Single positivity conditions for spinless fermions on a graph of six sites and eight bonds

The c are fermion operators, and n = c†c. There are N particles. Enclose the lowest eigenvalue E₀ of
  (a) H = 8n₁n₂ + 6n₂n₃ + 6n₂n₄ + 8n₂n₅ + 6n₃n₄ + 6n₃n₅ + 6n₄n₅ + 8n₅n₆ − (c†₁c₂ − c†₂c₃ − c†₂c₄ − c†₂c₅ + c†₃c₄ − c†₃c₅ − c†₄c₅ + c†₅c₆ + h.c.); N = 2
  (b) H = 2n₁n₂ + 4n₂n₃ + 4n₂n₄ + 2n₂n₅ + 4n₃n₄ + 4n₃n₅ + 4n₄n₅ + 2n₅n₆ − (c†₁c₂ − c†₂c₃ − c†₂c₄ + c†₂c₅ − c†₃c₄ − c†₃c₅ − c†₄c₅ + c†₅c₆ + h.c.); N = 2

Bounds are rounded outwards (lower ones down, upper ones up). Percentages come from the rounded numbers as printed.

(a) H is unchanged by complex conjugation and the site permutations (3 4) and (1 6)(2 5). Average the ground state over the group that these generate, and write ≃ between operators that then have equal means. Then H ≃ −4c†₁c₂ + 8c†₂c₃ + 2c†₂c₅ − 2c†₃c₄ + 16n₁n₂ + 24n₂n₃ + 8n₂n₅ + 6n₃n₄. The aim is to write this as a constant plus positive multiples of operators P with ⟨P⟩ ≥ 0. Below, |A|² is A†A. The standard conditions D, Q and G are A†A for A made of cc, c†c† and c†c, while T1 and T2 are A†A + AA† for ccc and c†cc.

With inequalities on single sites and bonds, the operators are
  P₁ = 2 − Σn ≃ 2 − 2n₁ − 2n₂ − 2n₃ (mean 0)
  P₂ = n₁n₂ (D)
  P₃ = |3n₁(1 − n₂) − c†₁c₂|² = 9n₁ + n₂ − 10n₁n₂ − (3c†₁c₂ + h.c.) ≃ 9n₁ + n₂ − 6c†₁c₂ − 10n₁n₂
  P₄ = n₂n₃ (D)
  P₅ = |n₂(1 − n₃) + c†₂c₃|² = n₂ + n₃ − 2n₂n₃ + (c†₂c₃ + h.c.) ≃ n₂ + n₃ + 2c†₂c₃ − 2n₂n₃
  P₆ = n₂n₅ (D)
  P₇ = (1 − n₂)(1 − n₅) = 1 − n₂ − n₅ + n₂n₅ ≃ 1 − 2n₂ + n₂n₅ (Q)
  P₈ = |n₂(1 − n₅) + c†₂c₅|² = n₂ + n₅ − 2n₂n₅ + (c†₂c₅ + h.c.) ≃ 2n₂ + 2c†₂c₅ − 2n₂n₅
  P₉ = n₃n₄ (D)
  P₁₀ = |n₃(1 − n₄) − c†₃c₄|² = n₃ + n₄ − 2n₃n₄ − (c†₃c₄ + h.c.) ≃ 2n₃ − 2c†₃c₄ − 2n₃n₄
Then 3H ≃ 9P₁ + 68P₂ + 2P₃ + 96P₄ + 12P₅ + 29P₆ + P₇ + 3P₈ + 24P₉ + 3P₁₀ − 19, so E₀ ≥ −19/3 ≥ −6.3334.

Allowing triangles and tetrahedra too, the new operators are
  P₁₁ = |n₁(1 − n₂) − 2c†₁c₂|² = n₁ + 4n₂ − 5n₁n₂ − (2c†₁c₂ + h.c.) ≃ n₁ + 4n₂ − 4c†₁c₂ − 5n₁n₂
  P₁₂ = |c₂ + c₃ + c₄ + c₅|² = n₂ + n₃ + n₄ + n₅ + (c†₂c₃ + c†₂c₄ + c†₂c₅ + c†₃c₄ + c†₃c₅ + c†₄c₅ + h.c.) ≃ 2n₂ + 2n₃ + 8c†₂c₃ + 2c†₂c₅ + 2c†₃c₄
  P₁₃ = (n₂ + n₃ + n₄ + n₅ − 1)(n₂ + n₃ + n₄ + n₅ − 2) = 2 − 2n₂ − 2n₃ − 2n₄ − 2n₅ + 2n₂n₃ + 2n₂n₄ + 2n₂n₅ + 2n₃n₄ + 2n₃n₅ + 2n₄n₅ ≃ 2 − 4n₂ − 4n₃ + 8n₂n₃ + 2n₂n₅ + 2n₃n₄ (consecutive integers)
Then 4H ≃ 2P₁ + 84P₂ + 56P₄ + 22P₆ + 30P₉ + 8P₁₀ + 4P₁₁ + 4P₁₂ + 5P₁₃ − 14, so E₀ ≥ −7/2 = −3.5.

For an upper bound, take the state (unnormalized; a ket lists its sites' occupations, and its own creation operators stand in the order of those sites):
  5|101000⟩ + 5|100100⟩ − 7|100010⟩ − 5|100001⟩ + |011000⟩ + |010100⟩ − 2|010010⟩ − 7|010001⟩ + |001010⟩ + 5|001001⟩ + |000110⟩ + 5|000101⟩ on sites 1, 2, 3, 4, 5 and 6, with ⟨c†₁c₂⟩ = ⟨c†₅c₆⟩ = 59/231, ⟨c†₂c₃⟩ = ⟨c†₂c₄⟩ = ⟨c†₃c₅⟩ = ⟨c†₄c₅⟩ = −37/231, ⟨c†₂c₅⟩ = −2/231, ⟨c†₃c₄⟩ = 52/231, ⟨n₁n₂⟩ = ⟨n₃n₄⟩ = ⟨n₅n₆⟩ = 0, ⟨n₂n₃⟩ = ⟨n₂n₄⟩ = ⟨n₃n₅⟩ = ⟨n₄n₅⟩ = 1/231, ⟨n₂n₅⟩ = 4/231
This gives −4·(59/231) + 8·(−37/231) + 2·(−2/231) − 2·(52/231) = −640/231 from the hopping and 24·(1/231) + 8·(4/231) = 8/33 from the interaction. So ⟨H⟩ = −584/231 ≤ −2.5281.

Hence −3.5 ≤ E₀ ≤ −2.5281, a gap of 35% of the energy that the trial state gains by hopping (2.771). Numerically (uncertified) E₀ ≈ −2.5470, so the lower bound has 98% of the slack.

(b) Average as before. Then H ≃ −4c†₁c₂ + 8c†₂c₃ − 2c†₂c₅ + 2c†₃c₄ + 4n₁n₂ + 16n₂n₃ + 2n₂n₅ + 4n₃n₄.

With inequalities on single sites and bonds, the operators are
  P₁ = 2 − Σn ≃ 2 − 2n₁ − 2n₂ − 2n₃ (mean 0)
  P₂ = n₁n₂ (D)
  P₃ = |3n₁(1 − n₂) − c†₁c₂|² = 9n₁ + n₂ − 10n₁n₂ − (3c†₁c₂ + h.c.) ≃ 9n₁ + n₂ − 6c†₁c₂ − 10n₁n₂
  P₄ = n₂n₃ (D)
  P₅ = |n₂(1 − n₃) + c†₂c₃|² = n₂ + n₃ − 2n₂n₃ + (c†₂c₃ + h.c.) ≃ n₂ + n₃ + 2c†₂c₃ − 2n₂n₃
  P₆ = n₂n₅ (D)
  P₇ = (1 − n₂)(1 − n₅) = 1 − n₂ − n₅ + n₂n₅ ≃ 1 − 2n₂ + n₂n₅ (Q)
  P₈ = |n₂(1 − n₅) − c†₂c₅|² = n₂ + n₅ − 2n₂n₅ − (c†₂c₅ + h.c.) ≃ 2n₂ − 2c†₂c₅ − 2n₂n₅
  P₉ = n₃n₄ (D)
  P₁₀ = |n₃(1 − n₄) + c†₃c₄|² = n₃ + n₄ − 2n₃n₄ + (c†₃c₄ + h.c.) ≃ 2n₃ + 2c†₃c₄ − 2n₃n₄
Then 3H ≃ 9P₁ + 32P₂ + 2P₃ + 72P₄ + 12P₅ + 11P₆ + P₇ + 3P₈ + 18P₉ + 3P₁₀ − 19, so E₀ ≥ −19/3 ≥ −6.3334.

Allowing triangles and tetrahedra too, the new operators are
  P₁₁ = |n₁(1 − n₂) − c†₁c₂|² = n₁ + n₂ − 2n₁n₂ − (c†₁c₂ + h.c.) ≃ n₁ + n₂ − 2c†₁c₂ − 2n₁n₂
  P₁₂ = |c₂ + c₃ + c₄|² = n₂ + n₃ + n₄ + (c†₂c₃ + c†₂c₄ + c†₃c₄ + h.c.) ≃ n₂ + 2n₃ + 4c†₂c₃ + 2c†₃c₄
  P₁₃ = |c₂ + c₃ − c₄ − c₅|² = n₂ + n₃ + n₄ + n₅ + (c†₂c₃ − c†₂c₄ − c†₂c₅ − c†₃c₄ − c†₃c₅ + c†₄c₅ + h.c.) ≃ 2n₂ + 2n₃ − 2c†₂c₅ − 2c†₃c₄
  P₁₄ = (n₂ + n₃ + n₄ + n₅ − 1)(n₂ + n₃ + n₄ + n₅ − 2) = 2 − 2n₂ − 2n₃ − 2n₄ − 2n₅ + 2n₂n₃ + 2n₂n₄ + 2n₂n₅ + 2n₃n₄ + 2n₃n₅ + 2n₄n₅ ≃ 2 − 4n₂ − 4n₃ + 8n₂n₃ + 2n₂n₅ + 2n₃n₄ (consecutive integers)
Then H ≃ P₁ + 8P₂ + 8P₄ + 2P₉ + 2P₁₁ + 2P₁₂ + P₁₃ + P₁₄ − 4, so E₀ ≥ −4.

For an upper bound, take the state:
  2|110000⟩ − 2|101000⟩ − 2|100100⟩ + 5|100010⟩ + 4|100001⟩ + 3|010010⟩ + 5|010001⟩ − 2|001001⟩ − 2|000101⟩ + 2|000011⟩ on sites 1, 2, 3, 4, 5 and 6, with ⟨c†₁c₂⟩ = ⟨c†₅c₆⟩ = 35/99, ⟨c†₂c₃⟩ = ⟨c†₂c₄⟩ = ⟨c†₃c₅⟩ = ⟨c†₄c₅⟩ = −14/99, ⟨c†₂c₅⟩ = 20/99, ⟨c†₃c₄⟩ = 8/99, ⟨n₁n₂⟩ = ⟨n₅n₆⟩ = 4/99, ⟨n₂n₃⟩ = ⟨n₂n₄⟩ = ⟨n₃n₄⟩ = ⟨n₃n₅⟩ = ⟨n₄n₅⟩ = 0, ⟨n₂n₅⟩ = 1/11
This gives −4·(35/99) + 8·(−14/99) − 2·(20/99) + 2·(8/99) = −92/33 from the hopping and 4·(4/99) + 2·(1/11) = 34/99 from the interaction. So ⟨H⟩ = −22/9 ≤ −2.4444.

Hence −4 ≤ E₀ ≤ −2.4444, a gap of 56% of the energy that the trial state gains by hopping (2.788). Numerically E₀ ≈ −2.5693, so the lower bound has 92% of the slack.